Random springs in a harmonic plaquette square lattice: the zero-point energy

Atoms of mass 1 on the infinite plaquette square lattice (disjoint 2×2 plaquettes, joined by link bonds) have one displacement x each. A site has 2 plaquette bonds and 2 link bonds. A bond costs ½K(x_i − x_j)², with K = 10 (plaquette) and 1 (link). Independently, with probability 1/3, each link bond has its stiffness multiplied by 1/4.
Bound the quantum ground-state energy per atom, e, with ħ = 1.

Bounds and ranges, including those in percent, are rounded outwards (lower ends down, upper ends up). Gaps and other percentages come from the printed bounds.

Let ξ = 1 or 1/4 be the factor on a link bond's stiffness, so that ξ_k = ⟨ξᵏ⟩ = 3/4, 11/16, 43/64, 171/256. With D the force-constant matrix in mass-weighted coordinates, e = ½ tr √D per atom. This is 2.149635 to 2.149726 if every ξ = 1, and 2.011755 to 2.011812 if every ξ = 1/4. It is jointly concave in the ξ's and, as a trace norm, jointly convex in their square roots. By Jensen's inequality, the uniform crystal with ξ = 3/4 gives e ≤ 2.10961, and that with ξ = 25/36 = ⟨√ξ⟩² gives e ≥ 2.10007. Raising one ξ lowers D^(−1/2), and with it the slope of e in any other, so e is also concave in the probability. Two pure domains thus give e ≥ 2/3 × 2.149635 + 1/3 × 2.011755 ≥ 2.10367.

At most μ₀ = 1 mode per atom can have ω > 0. The moments μ_k = tr Dᵏ per atom are sums over closed walks on the springs. Staying on one has the weight K(1/m_i + 1/m_j), and stepping to another at the same atom ±K/m. Using one link bond j times brings a factor ξ_j:
μ₁ = 20 + 2ξ₁ = 43/2
μ₂ = 600 + 80ξ₁ + 4ξ₂ + 2ξ₁² = 5311/8
μ₃ = 20000 + 3600ξ₁ + 240ξ₂ + 120ξ₁² + 8ξ₃ + 12ξ₁ξ₂ = 367105/16
μ₄ = 720000 + 160000ξ₁ + 12800ξ₂ + 8400ξ₁² + 640ξ₃ + 960ξ₁ξ₂ + 16ξ₄ + 32ξ₁ξ₃ + 18ξ₂² + 4ξ₁²ξ₂ + 2ξ₁⁴ = 1708975/2

Now 2e sums ω over the modes, and μ_k sums ω²ᵏ. By Hölder's inequality, e ≤ ½√(μ₀μ₁) ≤ 2.3185 and e ≥ ½√(μ₁³/μ₂) ≥ 1.9345. Polynomials that are nonnegative for ω ≥ 0 and have no odd power beyond ω, summed over the modes, do better:
(ω − 3)²(ω − 6)²(ω² + 18ω + 99) = ω⁶ − 108ω⁴ + 6075ω² − 26244ω + 32076 ≥ 0, so 52488e ≤ 32076μ₀ + 6075μ₁ − 108μ₂ + μ₃, or e ≤ 2.1707.
ω(ω − 5)²(ω − 6)²(151ω³ + 3322ω² + 26431ω + 79860) = 151ω⁸ − 19322ω⁶ + 970471ω⁴ − 28919700ω² + 71874000ω ≥ 0, so 143748000e ≥ 28919700μ₁ − 970471μ₂ + 19322μ₃ − 151μ₄, or e ≥ 2.0299.

Such polynomials with n double roots need the moments up to μ_2n, and the best roots are Gauss nodes. The moments are exact, from an expansion in the fluctuations of ξ with the listed number of terms.
n | μ_2n/μ_(2n−1) | terms | e ≥ | e ≤ | gap/upper bound | seconds from n − 1 to n
2 | 37.2 | 48 | 2.035 | 2.170 | 6.2% | 0.002
3 | 40.2 | 212 | 2.0849 | 2.1137 | 1.4% | 0.002
4 | 41.3 | 873 | 2.0978 | 2.1124 | 0.69% | 0.005
5 | 41.6 | 3481 | 2.1002 | 2.1107 | 0.50% | 0.01
6 | 41.7 | 13549 | 2.1038 | 2.1090 | 0.25% | 0.04
8 | 41.8 | 196169 | 2.10575 | 2.10845 | 0.13% | 1
10 | 41.9 | 2750802 | 2.10691 | 2.10822 | 0.062% | 21
In all, 2.10691 ≤ e ≤ 2.10822.

The random mixture lies 0.14% to 0.22% above two pure domains. At other probabilities, with n = 9:
probability | μ₁ | μ₂ | e ≥ | e ≤ | excess over domains
0.1 | 21.85 | 679.33625 | 2.13622 | 2.13782 | 0.01% to 0.10%
0.25 | 21.625 | 669.38 | 2.11729 | 2.11899 | 0.09% to 0.19%
0.5 | 21.25 | 652.90625 | 2.08418 | 2.08605 | 0.16% to 0.26%
0.75 | 20.875 | 636.57 | 2.04872 | 2.05068 | 0.11% to 0.22%
0.9 | 20.65 | 626.83625 | 2.02618 | 2.02796 | 0.02% to 0.12%